Raising a lower bound with T1 and T2 operators, a few at a time: one C–C σ bond and one C–O σ bond of glycolonitrile with its O–C2 bond stretched to 2.90 Å

Glycolonitrile (C₂H₃NO, SMILES OCC#N, with its heavy atoms numbered from the left), with its O–C2 bond stretched from 1.41 to 2.90 Å. Bond lengths in Å: C2–C3 1.45. We keep 4 electrons in 4 localized RHF/6-31G orbitals, and freeze the other 26. Filled in the mean field: 1 = σ(C2–C3), 2 = σ(O–C2). Empty: 3 = σ*(O–C2), 4 = σ*(C2–C3).

Let a_p and b_p remove an up and a down electron from orbital p, and E_pq = a_p†a_q + b_p†b_q. Then H = Σ h_pq E_pq + ½ Σ (pq|rs) (E_pq E_rs − δ_qr E_ps) is defined by these rounded integrals, with h_pq = h_qp and (pq|rs) = (qp|rs) = (rs|pq). Any others are set to zero. That can drop small repulsion integrals, apart from their mean field, which we add to h. With that and the rounding, this H is only a model of the active space. Energies are in millihartree.
h11 = −2157, h22 = −1328, h33 = −1373, h44 = −1110, h12 = −17, h13 = 8, h14 = −49, h23 = 157, h24 = −39, h34 = 60
(11|11) = 710, (11|22) = 269, (11|33) = 378, (11|44) = 659, (22|22) = 446, (22|33) = 414, (22|44) = 280, (33|33) = 468, (33|44) = 404, (44|44) = 664
(12|12) = 11, (13|13) = 18, (14|14) = 154, (23|23) = 192, (24|24) = 11, (34|34) = 26
(11|12) = −5, (11|13) = 10, (11|14) = −22, (11|23) = −129, (11|24) = 29, (22|12) = 10, (22|13) = −12, (22|14) = 39, (22|23) = 87, (22|24) = −6, (22|34) = −14, (33|12) = 11, (33|13) = −9, (33|14) = 74, (33|23) = −26, (33|24) = 2, (33|34) = −4, (44|12) = −3, (44|13) = 7, (44|14) = 4, (44|23) = −141, (44|24) = 25, (44|34) = 6
(12|13) = −13, (12|14) = 13, (12|23) = −6, (12|24) = 7, (12|34) = −14, (13|14) = −5, (13|23) = 2, (13|24) = −10, (13|34) = 19, (14|23) = −41, (14|24) = −4, (14|34) = 4, (23|24) = −15, (23|34) = −9, (24|34) = −13

E₀ is the lowest energy of this finite-basis H for 4 electrons with total spin 0. ⟨H⟩ is linear in the moments γ_pq = ⟨E_pq⟩ and Γ(pq|rs) = ⟨E_pq E_rs⟩ − δ_qr γ_ps, the spin-free one- and two-electron reduced density matrices (RDMs). As H is real, we can take the state to be real, with γ_pq = γ_qp and Γ(pq|rs) = Γ(rs|pq) = Γ(qp|sr). Minimizing ⟨H⟩ over all values of the moments that meet a chosen set of necessary conditions is a semidefinite program, and gives a lower bound (the variational 2-RDM method, or bootstrap).

Our operators are the excitations E_pq, the triplet excitations M_pq = √6 b_p†a_q, the singlet pairs S_pq = b_q a_p + b_p a_q, the triplet pairs T_pq = √6 a_q a_p, the hole pairs S† and T†, and c_p = √2 a_p and c†. The square roots only clear fractions. Averaging a state over all directions of its spin leaves γ and Γ unchanged, so we always do so, for trial states too. Then γ and Γ determine the averages of our operators' products, through ⟨a_p†a_q⟩ = γ_pq/2, ⟨a_p†b_r†b_s a_q⟩ = [2Γ(pq|rs) + Γ(ps|rq)]/6 and ⟨a_p†a_r†a_s a_q⟩ = [Γ(pq|rs) − Γ(ps|rq)]/6, and the same with a and b exchanged.

The N-representability conditions that we impose are:
- Sum rules, two for the number of electrons and one for the total spin: Σ γ_pp = 4, Σ_r Γ(pq|rr) = 3γ_pq and Σ_r Γ(pr|rq) = 0.
- The square O†O has ⟨O†O⟩ ≥ 0 for every real combination O of the operators in a chosen basis, so that their moment matrix ⟨A†B⟩ is positive semidefinite. It has a block for each type of operator, and the constant 1 counts as type E. Complete blocks give the P (S, T), Q (S†, T†) and G (E, M) conditions.

For a cubic operator O, the three-body terms cancel in the anticommutator {O†, O} = O†O + OO†, which we take as its square. So ⟨{O†, O}⟩ ≥ 0 is one more condition on the same moments (Erdahl). Cubic operators in the basis get blocks of their own, with entries ⟨{A†, B}⟩. The blocks Ec and Ma hold the products E_pq c_r (spin 1/2) and M_pq a_r (spin 3/2), and if complete they give the T2 condition. Sc and Ta hold S_pq c_r (spin 1/2) and T_pq a_r (spin 3/2), and give T1. Not all are independent, as S_pq c_r + S_qr c_p + S_rp c_q = 0.

This H is small enough to diagonalize, so we do that first. To make a trial state, we take the main kets of the exact lowest state, and optimize and round their amplitudes. This trial state, which we don't normalize, gives an upper bound. In its kets, pq creates the singlet pair a_p†b_q† + a_q†b_p†, and pp creates a_p†b_p†.
ψ = 1000|11 22⟩ − 502|11 33⟩ − 134|11 23⟩ − 72|22 44⟩ + 43|11 34⟩ + 36|33 44⟩ − 20|12 34⟩ + 13|14 33⟩ + 12|11 24⟩ + 9|23 44⟩ + 8|13 22⟩ − 7|14 22⟩ + 5|12 33⟩ − 5|22 33⟩ − 4|11 44⟩ + 4|14 23⟩ + 4|24 33⟩ + 3|22 34⟩
Its energy is U ≈ −4871.372, and its correlation energy, counted from its first ket, is 111. The orbitals hold 1.99, 1.57, 0.42 and 0.02 electrons. By the gap we mean U minus the lower bound, and by a gain or loss a rise or fall of the lower bound. We also use E₀ to judge our progress and decide when to stop.

We start with every linear and quadratic operator in the basis. The bound is then −4872.821.

At each step we look for single operators or small groups that would rule out the current minimizer, and shortlist them, mainly by cheap estimates that use ψ. We try each candidate by solving again, and keep the one that raises the bound most per operator. Those that we show or work through are picked afterwards: the winner, and a sample that favours large gains and violations. Choices are made before rounding, and ties or very near ties are broken arbitrarily. Gains, losses and computed bounds follow from the rounded gaps, so a very small gain or loss shows as zero. Moments, matrix entries, weights and other diagnostics are each rounded from unrounded values, so they can disagree in the last digits, or show as zero when small. Numbers are computed in floating point unless they are called proved. Proved bounds are rounded outwards, and the windows between them come from the printed numbers, as do percentages. By the minimizer we mean the optimal moments, taken near their analytic centre if they aren't unique.

The dual solution is a certificate: it writes ⟨H⟩ as the bound plus nonnegative terms, such as weighted squares. A term's slack is its value in ψ, so the slacks add up to the gap and show where the bound, or ψ, falls short. In a tight certificate, an operator's square can therefore have a large weight only if the operator nearly annihilates ψ. A certificate's split into squares isn't unique, so squares that we quote in different places can come from different splits. If a square averages to −v at the minimizer, forcing it up to zero should raise the bound by about kv²/2, where k is its stiffness. A new operator often gains more than that, since it allows other squares too. One extra solve gives the stiffness of every square: 1/k = gᵀ(∇²Φ)⁻¹g, where g is the gradient of that average with respect to the independent moments, and Φ = −μ Σ log det is the interior-point solver's barrier, summed over the blocks and scalar inequalities, at the central path's point with μ = gap/200.

Step 1. The gap is 1.449. We try 22 candidates, and show 7.
Slack in each block or other part of the certificate, leaving out any that rounds to zero: E 0.64, M 0.42, S 0.22, S† 0.09, T 0.04, T† 0.04.
Terms with most slack, taking at most one from each block: the square of E33 + 0.9 E34 + 0.86 E22 − 1.79 + … with weight 47 has 0.45; the square of M14 − 0.61 M33 − 0.59 M22 − 0.35 M23 + … with weight 63 has 0.28; the square of S34 + 0.34 S44 + 0.19 S14 + 0.07 S13 + … with weight 64 has 0.18.
The off-diagonal moments that lower the minimizer's energy most, relative to ψ, are Γ(14|14) = −0.151 (−0.142 in ψ; coefficient 154 in ⟨H⟩, counting every term with this moment), Γ(14|33) = −0.028 (−0.024 in ψ; coefficient 148 in ⟨H⟩), Γ(13|13) = −0.039 (−0.008 in ψ; coefficient 18 in ⟨H⟩) and Γ(23|23) = −0.7786 (−0.7758 in ψ; coefficient 192 in ⟨H⟩).
add | lowest eigenvector of the enlarged matrix | eigenvalue −v | eigenvector's square in ψ | k | kv²/2 | gain
E21c3, E21c4, E31c1, E34c4 | E21c4 − 0.1 E34c4 + 0.08 E21c3 + 0.05 E31c1 | −0.0076 | 0.0026 | 20000 | 0.58 | 0.487
M11a4, M21a3 | M11a4 + 0.07 M21a3 | −0.0044 | 0.0023 | 26000 | 0.25 | 0.226
M11a4, M21a3, M31a2 | 0.9 M11a4 + 0.3 M21a3 − 0.1 M31a2 | −0.0060 | 0.0017 | 24000 | 0.43 | 0.400
M12a4, M22a3 | M22a3 + 0.06 M12a4 | −0.0039 | 0.0029 | 29000 | 0.22 | 0.207
M23a4, M32a4, M41a3, M41a4 | 0.9 M41a4 + 0.4 M32a4 − 0.2 M23a4 + 0.08 M41a3 | −0.0080 | 0.0010 | 26000 | 0.83 | 0.622
M32a4, M41a3, M41a4 | M41a4 + 0.09 M41a3 + 0.07 M32a4 | −0.0051 | 0.0023 | 46000 | 0.60 | 0.373
S24c3, S33c1, S34c2, S44c2 | 0.7 S34c2 − 0.7 S24c3 − 0.09 S44c2 − 0.07 S33c1 | −0.0076 | 0.0035 | 20000 | 0.58 | 0.377
We keep M23a4, M32a4, M41a3 and M41a4. To see why M32a4 and M23a4 go together, note that (M32a4)†|11 33⟩ = −(M23a4)†|11 22⟩. These kets have amplitudes −502 and 1000 in ψ, so they cancel in the adjoint of M32a4 − 0.5 M23a4. Its square averages to 0.014 in ψ, against 1.2 for M32a4 alone. The new certificate has M23a4 in the square of M41a4 + 0.34 M32a4 − 0.15 M23a4 + 0.09 M41a3, with weight 108, and its cross terms with M23a4 supply 32 of the coefficient 192 of Γ(23|23) in ⟨H⟩.

Step 2. The gap is 0.827. We try 24 candidates, and show 8.
Off the diagonal, the energy is lowered most by Γ(14|14) = −0.146 (−0.142 in ψ; coefficient 154 in ⟨H⟩), Γ(13|13) = −0.04 (−0.01 in ψ; coefficient 18 in ⟨H⟩), Γ(14|23) = 0.045 (0.039 in ψ; coefficient −82 in ⟨H⟩) and Γ(14|33) = −0.0272 (−0.0239 in ψ; coefficient 148 in ⟨H⟩).
For A = M11a3, B = M12a4, C = M41a3 and D = M41a2,
⟨{A†, A}⟩ = 3γ11 − 3Γ(11|11) − Γ(11|33) − 2Γ(13|31) = 0.0037
⟨{A†, B}⟩ = Γ(12|34) − Γ(14|32) = 0.069, ⟨{B†, B}⟩ = 3γ11 − 2Γ(11|22) − 2Γ(11|44) − Γ(12|21) − Γ(14|41) + Γ(22|44) − Γ(24|42) = 1.28
⟨{A†, C}⟩ = 3γ14 − 3Γ(11|14) − Γ(13|34) − 2Γ(14|33) = 0.055, ⟨{B†, C}⟩ = 0, ⟨{C†, C}⟩ = 3γ44 + Γ(11|33) − 2Γ(11|44) − Γ(13|31) − Γ(14|41) − 2Γ(33|44) − Γ(34|43) = 1.27
⟨{A†, D}⟩ = −Γ(13|24) − 2Γ(14|23) = −0.124, ⟨{B†, D}⟩ = 3Γ(14|14) = −0.44, ⟨{C†, D}⟩ = Γ(11|23) − Γ(12|31) − 2Γ(23|44) − Γ(24|43) = −0.31, ⟨{D†, D}⟩ = 3γ44 + Γ(11|22) − 2Γ(11|44) − Γ(12|21) − Γ(14|41) − 2Γ(22|44) − Γ(24|42) = 4.70
So O = A − 0.05B − 0.04C + 0.02D has ⟨{O†, O}⟩ = −0.0041, against 0.00090 in ψ.
Adding M11a3, M12a4 and M41a2 would give the enlarged matrix the lowest eigenvalue −0.0040, whose eigenvector's square has stiffness 21000, which suggests a gain of 0.17. They gain 0.206, and separately they gain 0.013, 0.014 and 0.000.
Other candidates:
add | eigenvector | −v | in ψ | k | kv²/2 | gain
M12a4, M21a4, M31a2 | M21a4 + 0.08 M32a4 + 0.05 M12a4 + 0.04 M31a2 + … | −0.0048 | 0.0024 | 15000 | 0.17 | 0.144
M13a4 | 0.9 M41a4 + 0.3 M32a4 − 0.1 M23a4 + 0.01 M13a4 + … | −0.00046 | 0.00022 | 400000 | 0.042 | 0.045
M32a3 | 0.9 M32a3 + 0.3 M41a4 + 0.2 M32a4 − 0.1 M23a4 + … | −0.0024 | 0.0014 | 27000 | 0.078 | 0.065
M42a3 | 0.9 M42a3 + 0.3 M32a4 − 0.2 M23a4 + 0.1 M41a4 + … | −0.0036 | 0.0011 | 19000 | 0.12 | 0.152
M42a4 | 0.7 M41a4 − 0.6 M42a4 + 0.3 M32a4 − 0.2 M23a4 + … | −0.00046 | 0.0015 | 23000 | 0.002 | 0.004
S11c2, S33c2 | S33c2 + 0.03 S11c2 | −0.0018 | 0.0044 | 7000 | 0.011 | 0.017
S44c1 | S44c1 | −0.0017 | 0.00080 | 37000 | 0.053 | 0.044
We keep M42a3, which takes two electrons from σ(O–C2) and σ*(O–C2) and puts one into σ*(C2–C3). The new certificate has M42a3 in the square of M42a3 + 0.17 M32a4 − 0.08 M23a4 − 0.04 M41a4, with weight 88, and its cross terms with M42a3 supply −7.6 of the coefficient −28 of Γ(12|43) in ⟨H⟩.

Step 3. The gap is 0.675. We try 25 candidates, and show 8.
Slack by part: E 0.26, M 0.07, S 0.14, S† 0.07, Ma 0.14.
Terms with most slack: the square of E22 − 0.92 E14 + 0.78 E23 − 1.8 + … with weight 119 has 0.13; the square of S34 + 0.2 S44 − 0.1 S33 − 0.09 S22 + … with weight 53 has 0.11.
(a) The minimizer has Γ(22|44) = 0.0203 (0.0181 in ψ). For A = M42a3, B = M41a4 and C = M41a2,
⟨{A†, A}⟩ = 3γ44 + Γ(22|33) − 2Γ(22|44) − Γ(23|32) − Γ(24|42) − 2Γ(33|44) − Γ(34|43) = 0.00071
⟨{A†, B}⟩ = Γ(12|43) − Γ(13|42) = 0.0017, ⟨{B†, B}⟩ = 3γ44 − Γ(11|44) − 2Γ(14|41) − 3Γ(44|44) = 0.013
⟨{A†, C}⟩ = Γ(12|23) − Γ(13|22) + 2Γ(13|44) + Γ(14|43) = −0.067, ⟨{B†, C}⟩ = Γ(11|24) − Γ(12|41) − 3Γ(24|44) = 0.035, ⟨{C†, C}⟩ = 3γ44 + Γ(11|22) − 2Γ(11|44) − Γ(12|21) − Γ(14|41) − 2Γ(22|44) − Γ(24|42) = 4.69
So O = A − 0.2B + 0.02C has ⟨{O†, O}⟩ = −0.00053, against 0.00062 in ψ.
Adding M41a2 would give eigenvalue −0.0011 and stiffness 75000, so we expect 0.045. It gains 0.069.
(b) The minimizer has Γ(22|44) = 0.0203 (0.0181 in ψ). For A = M42a3, B = M41a4, C = M41a3 and D = M13a4,
⟨{A†, A}⟩ = 3γ44 + Γ(22|33) − 2Γ(22|44) − Γ(23|32) − Γ(24|42) − 2Γ(33|44) − Γ(34|43) = 0.00071
⟨{A†, B}⟩ = Γ(12|43) − Γ(13|42) = 0.00169, ⟨{B†, B}⟩ = 3γ44 − Γ(11|44) − 2Γ(14|41) − 3Γ(44|44) = 0.01276
⟨{A†, C}⟩ = Γ(12|33) − 2Γ(12|44) − Γ(13|32) − Γ(14|42) = −0.0044, ⟨{B†, C}⟩ = Γ(11|34) − Γ(13|41) − 3Γ(34|44) = −0.1090, ⟨{C†, C}⟩ = 3γ44 + Γ(11|33) − 2Γ(11|44) − Γ(13|31) − Γ(14|41) − 2Γ(33|44) − Γ(34|43) = 1.275
⟨{A†, D}⟩ = 3Γ(14|24) = 0.0145, ⟨{B†, D}⟩ = −3Γ(13|14) = −0.024, ⟨{C†, D}⟩ = 3Γ(14|14) = −0.43, ⟨{D†, D}⟩ = 3γ11 − 2Γ(11|33) − 2Γ(11|44) − Γ(13|31) − Γ(14|41) + Γ(33|44) − Γ(34|43) = 4.69
So O = A − 0.54B − 0.05C − 0.01D has ⟨{O†, O}⟩ = −0.00016, against 0.00095 in ψ.
Adding M13a4 would give eigenvalue −0.00075 and stiffness 230000, so we expect 0.065. It gains 0.080.
Gains from other candidates: M22a3 → 0.035; M31a4 → 0.014; M32a3 → 0.073; M33a4 → 0.036; M42a4 → 0.044; S44c1 and S44c3 → 0.004.
We keep M13a4, which takes two electrons from σ*(O–C2) and σ*(C2–C3) and puts one into σ(C2–C3). The new certificate has M13a4 in the square of M41a4 − 0.21 M42a3 + 0.2 M32a4 + 0.009 M13a4 + …, with weight 141, and its cross terms with M13a4 supply −8.0 of the coefficient −10 of Γ(13|14) in ⟨H⟩.

Step 4. The gap is 0.595. We try 24 candidates, and show 9.
(a) For A = S23c1, B = S22c1 and C = S22c4,
⟨{A†, A}⟩ = 4 − 2γ11 − 2γ22 − 2γ33 + Γ(11|22) + Γ(11|33) + 2Γ(22|33) + 2Γ(23|32) = 0.1121
⟨{A†, B}⟩ = −4γ23 + 2Γ(11|23) + 4Γ(22|23) = −0.8291, ⟨{B†, B}⟩ = 8 − 4γ11 − 8γ22 + 4Γ(11|22) + 4Γ(22|22) = 6.148
⟨{A†, C}⟩ = 2Γ(14|32) = −0.052, ⟨{B†, C}⟩ = −4γ14 + 4Γ(14|22) = 0.01, ⟨{C†, C}⟩ = 8 − 8γ22 − 4γ44 + 4Γ(22|22) + 4Γ(22|44) = 1.60
So O = A + 0.13B + 0.03C has ⟨{O†, O}⟩ = −0.0012, against 0.0011 in ψ.
Adding S22c1, S22c4 and S23c1 would give eigenvalue −0.0013 and stiffness 37000, so we expect 0.031. They gain 0.029, though none of them helps alone.
(b) The minimizer has Γ(22|44) = 0.0201 (0.0181 in ψ). For A = M42a3, B = M41a4 and C = M41a2,
⟨{A†, A}⟩ = 3γ44 + Γ(22|33) − 2Γ(22|44) − Γ(23|32) − Γ(24|42) − 2Γ(33|44) − Γ(34|43) = 0.0008
⟨{A†, B}⟩ = Γ(12|43) − Γ(13|42) = 0.0019, ⟨{B†, B}⟩ = 3γ44 − Γ(11|44) − 2Γ(14|41) − 3Γ(44|44) = 0.013
⟨{A†, C}⟩ = Γ(12|23) − Γ(13|22) + 2Γ(13|44) + Γ(14|43) = −0.076, ⟨{B†, C}⟩ = Γ(11|24) − Γ(12|41) − 3Γ(24|44) = 0.03, ⟨{C†, C}⟩ = 3γ44 + Γ(11|22) − 2Γ(11|44) − Γ(12|21) − Γ(14|41) − 2Γ(22|44) − Γ(24|42) = 4.69
So O = A − 0.2B + 0.02C has ⟨{O†, O}⟩ = −0.00084, against 0.00062 in ψ.
Adding M41a2 would give eigenvalue −0.0014 and stiffness 67000, so we expect 0.066. It gains 0.094.
(c) The minimizer has Γ(33|33) = 0.3919 (0.3900 in ψ). For A = M33a4 and B = M23a4,
⟨{A†, A}⟩ = 3γ33 − 3Γ(33|33) − Γ(33|44) − 2Γ(34|43) = 0.08302
⟨{A†, B}⟩ = 3γ23 − 3Γ(23|33) − 2Γ(23|44) − Γ(24|43) = −0.6203, ⟨{B†, B}⟩ = 3γ22 − 2Γ(22|33) − 2Γ(22|44) − Γ(23|32) − Γ(24|42) + Γ(33|44) − Γ(34|43) = 4.611
So O = A + 0.135B has ⟨{O†, O}⟩ = −0.00043, against 0.00045 in ψ.
Adding M33a4 would give eigenvalue −0.0019 and stiffness 21000, so we expect 0.038. It gains 0.039.
Gains from other candidates: M11a2 → 0.020; M31a4 → 0.002; M31a4 and M32a3 → 0.184; M31a4, M32a3 and M42a4 → 0.191; M32a3 and M42a4 → 0.078; M42a4 → 0.051.
We keep M41a2, which takes two electrons from σ(C2–C3) and σ(O–C2) and puts one into σ*(C2–C3).

Step 5. The gap is 0.501. We try 24 candidates, and show 7.
Terms with most slack: the square of E22 − 0.98 E14 + 0.88 E23 − 1.77 + … with weight 92 has 0.12; the square of S34 + 0.22 S44 − 0.1 S23 − 0.09 S22 + … with weight 48 has 0.10; the square of M41a4 + 0.21 M32a4 + 0.09 M41a3 − 0.08 M23a4 + … with weight 161 has 0.06.
add | eigenvector | −v | in ψ | k | kv²/2 | gain
M11a3 | 0.8 M41a4 + 0.4 M42a3 − 0.2 M11a3 + 0.2 M32a4 + … | −0.00012 | 0.00018 | 170000 | 0.001 | 0.004
M12a3 | 0.8 M41a4 + 0.5 M42a3 + 0.2 M32a4 − 0.2 M12a3 + … | −0.00031 | 0.00027 | 330000 | 0.016 | 0.029
M12a4 | 0.9 M41a4 + 0.4 M42a3 + 0.2 M32a4 − 0.014 M12a4 + … | −0.00024 | 0.00026 | 700000 | 0.020 | 0.027
M12a4, M42a4 | M42a4 + 0.1 M42a3 + 0.09 M23a4 − 0.08 M32a4 + … | −0.0025 | 0.00016 | 11000 | 0.034 | 0.091
M32a3 | M32a3 − 0.2 M42a3 − 0.1 M41a4 − 0.07 M23a4 + … | −0.0018 | 0.00043 | 8400 | 0.014 | 0.023
M33a4 | 0.9 M33a4 − 0.4 M41a4 + 0.2 M23a4 − 0.2 M32a4 + … | −0.0021 | 0.00028 | 16000 | 0.035 | 0.029
S22c1, S22c3, S23c1 | 0.9 S23c1 + 0.3 S22c3 + 0.1 S22c1 | −0.0015 | 0.0014 | 26000 | 0.029 | 0.027
We keep M12a4 and M42a4. The new certificate has M12a4 in the square of M42a4 − 0.4 M41a4 − 0.17 M32a4 + 0.04 M12a4 + …, with weight 54, and its cross terms with M12a4 supply 5.4 of the coefficient 26 of Γ(12|14) in ⟨H⟩.

Step 6. The gap is 0.410. We try 24 candidates, and show 6.
Slack by part: E 0.183, M 0.075, S 0.017, S† 0.088, Ma 0.047.
add | eigenvector | −v | in ψ | k | kv²/2 | gain
M11a2 | 0.6 M41a4 − 0.6 M42a3 − 0.4 M11a2 − 0.08 M42a4 + … | −0.00010 | 0.00024 | 400000 | 0.002 | 0.007
M22a3 | 0.8 M22a3 − 0.6 M42a4 + 0.1 M42a3 + 0.09 M32a4 + … | −0.0025 | 0.00013 | 7600 | 0.024 | 0.056
M33a4 | 0.8 M33a4 − 0.4 M41a4 − 0.2 M32a4 + 0.2 M23a4 + … | −0.0017 | 0.00028 | 21000 | 0.030 | 0.038
M43a4 | 0.8 M43a4 − 0.6 M42a4 + 0.2 M42a3 + 0.1 M32a4 + … | −0.0024 | 0.00011 | 7300 | 0.021 | 0.052
S14c3, S22c1, S24c1 | 0.9 S24c1 − 0.5 S14c3 − 0.021 S22c1 | −0.0021 | 0.00033 | 9300 | 0.021 | 0.029
S14c3, S23c1, S24c1 | 0.9 S24c1 − 0.5 S14c3 + 0.1 S23c1 | −0.0021 | 0.00045 | 9500 | 0.021 | 0.032
We keep M22a3, which takes two electrons from σ(O–C2) and σ*(O–C2) and puts one into σ(O–C2). Note that (M22a3)†|12 34⟩ = −(M12a4)†|11 33⟩. These kets have amplitudes −20 and −502 in ψ, so they cancel in the adjoint of M22a3 + 0.04 M12a4. Its square averages to 0.0023 in ψ, against 0.0045 for M22a3 alone. The new certificate has M22a3 in the square of M22a3 − 0.61 M41a4 − 0.17 M42a4 + 0.03 M12a4 + …, with weight 56, and its cross terms with M22a3 supply −7.4 of the coefficient −28 of Γ(12|34) in ⟨H⟩.

Step 7. The gap is 0.354. We try 23 candidates, and show 6.
Terms with most slack: the square of E22 + 0.79 E33 − 0.74 E14 − 1.82 + … with weight 129 has 0.10; the square of M33 + 0.91 M44 + 0.46 M14 − 0.14 M22 + … with weight 43 has 0.036.
add | eigenvector | −v | in ψ | k | kv²/2 | gain
M11a2 | 0.7 M11a2 − 0.7 M22a3 + 0.1 M42a3 − 0.08 M41a4 + … | −0.0012 | 0.00008 | 36000 | 0.026 | 0.057
M11a2, M21a2, M31a2 | 0.8 M21a2 + 0.5 M11a2 − 0.3 M42a3 − 0.2 M41a4 + … | −0.0026 | 0.00012 | 39000 | 0.13 | 0.211
M31a4 | 0.6 M42a4 − 0.5 M41a4 + 0.5 M31a4 + 0.4 M22a3 + … | −0.00028 | 0.00028 | 43000 | 0.002 | 0.009
M32a3 | 0.7 M32a3 − 0.7 M22a3 + 0.1 M42a3 − 0.09 M41a4 + … | −0.0012 | 0.00005 | 33000 | 0.024 | 0.057
M33a4 | 0.8 M33a4 − 0.3 M41a4 − 0.3 M42a4 − 0.3 M42a3 + … | −0.0022 | 0.00026 | 18000 | 0.044 | 0.065
S13c2, S22c1, S23c1 | 0.8 S13c2 − 0.6 S23c1 − 0.1 S22c1 | −0.0012 | 0.00060 | 34000 | 0.024 | 0.022
We keep M11a2, M21a2 and M31a2. Note that M21a2|11 23⟩ = −M31a2|11 22⟩. These kets have amplitudes −134 and 1000 in ψ, so they cancel in M21a2 − 0.13 M31a2. Its square averages to 0.0010 in ψ, against 0.084 for M21a2 alone. The new certificate has M31a2 in the square of M21a2 + 0.64 M42a4 − 0.14 M41a4 − 0.13 M31a2 + …, with weight 88, and its cross terms with M31a2 supply 71 of the coefficient 174 of Γ(22|23) in ⟨H⟩.

Step 8. The gap is 0.143. We try 22 candidates, and show 6.
Slack by part: E 0.056, M 0.019, S 0.019, S† 0.034, Ma 0.015.
add | eigenvector | −v | in ψ | k | kv²/2 | gain
M12a3 | 0.7 M12a3 − 0.6 M42a4 + 0.3 M11a2 − 0.3 M22a3 + … | −0.00069 | 0.000012 | 73000 | 0.017 | 0.018
M21a3 | 0.9 M21a2 − 0.3 M22a3 − 0.2 M21a3 + 0.1 M41a4 + … | −0.0012 | 0.00034 | 29000 | 0.021 | 0.030
M22a4 | 0.6 M22a4 + 0.6 M42a4 − 0.3 M32a4 − 0.3 M41a4 + … | −0.0014 | 0.00054 | 11000 | 0.011 | 0.016
M31a4 | 0.7 M31a4 − 0.6 M21a2 − 0.3 M42a4 − 0.2 M11a2 + … | −0.00044 | 0.00019 | 36000 | 0.003 | 0.008
M33a4 | 0.8 M33a4 − 0.4 M42a4 + 0.3 M32a4 + 0.2 M22a3 + … | −0.0018 | 0.00009 | 21000 | 0.034 | 0.034
S22c4, S23c4, S24c3 | 0.7 S23c4 − 0.7 S24c3 + 0.3 S22c4 | −0.0013 | 0.00078 | 12000 | 0.010 | 0.007
We keep M33a4, which takes two electrons from σ*(O–C2) and σ*(C2–C3) and puts one into σ*(O–C2). Note that (M33a4)†|11 23⟩ = (M23a4)†|11 22⟩. These kets have amplitudes −134 and 1000 in ψ, so they cancel in the adjoint of M33a4 + 0.13 M23a4. Its square averages to 0.00053 in ψ, against 0.084 for M33a4 alone. The new certificate has M33a4 in the square of M33a4 − 0.56 M11a2 + 0.27 M21a2 + 0.11 M32a4 + 0.07 M23a4 + …, with weight 41, and its cross terms with M33a4 supply −44 of the coefficient −52 of Γ(23|33) in ⟨H⟩.

With 14 operators added, the bound is −4871.481 and the gap is 0.109. We stop here, because little is left to gain in this way.

To judge what completing one block would gain, we can add up kv²/2 over the negative eigenvectors that it would have at the last minimizer:
block | lowest eigenvalue | Σ kv²/2 | gain
Ec | −0.0019 | 0.15 | 0.081
Ma | −0.00080 | 0.028 | 0.031
Sc | −0.00091 | 0.027 | 0.031
Ta | 0 | 0 | 0.000
Completing every cubic block would leave a gap of 0.028.

To see which of the first 7 choices still matter, we take each out of the final basis in turn:
operators | gain when added | loss if removed now
M23a4, M32a4, M41a3, M41a4 | 0.622 | 0.537
M42a3 | 0.152 | 0.042
M13a4 | 0.080 | 0.182
M41a2 | 0.094 | 0.146
M12a4, M42a4 | 0.091 | 0.287
M22a3 | 0.056 | 0.122
M11a2, M21a2, M31a2 | 0.211 | 0.180

The sum-of-squares certificate for the conditions that we chose, rounded to rational numbers and verified in exact arithmetic, proves E₀ ≥ −4871.481. These are some of its main squares:
weight | operator | slack
83 | S22† + 0.44 S33† + 0.44 S23† − 0.08 S34† + … | 0.010
29 | E22 + 0.98 E33 − 0.38 E13 − 1.97 + … | 0.010
199 | M42a4 + 0.23 M41a4 + 0.23 M22a3 + 0.19 M21a2 + … | 0.003
108 | M42a3 + 0.12 M11a2 + 0.1 M22a3 + 0.07 M32a4 + … | 0.005
70 | M21a2 − 0.36 M41a4 + 0.19 M33a4 − 0.13 M31a2 + … | 0.003
37 | M33a4 − 0.5 M11a2 + 0.22 M41a4 + 0.14 M32a4 + … | 0.001
Note that (M33a4)†|11 23⟩ = −(M32a4)†|11 33⟩. These kets have amplitudes −134 and −502 in ψ, so they cancel in the adjoint of M33a4 + 0.27 M32a4. Its square averages to 0.00094 in ψ, against 0.084 for M33a4 alone.

With the trial state, we have proved −4871.481 ≤ E₀ ≤ −4871.372, a window of 0.109, or 0.10% of ψ's correlation energy. Our earlier diagonalization gave E₀ ≈ −4871.400, so the lower bound is off by 0.081 and the upper by 0.028.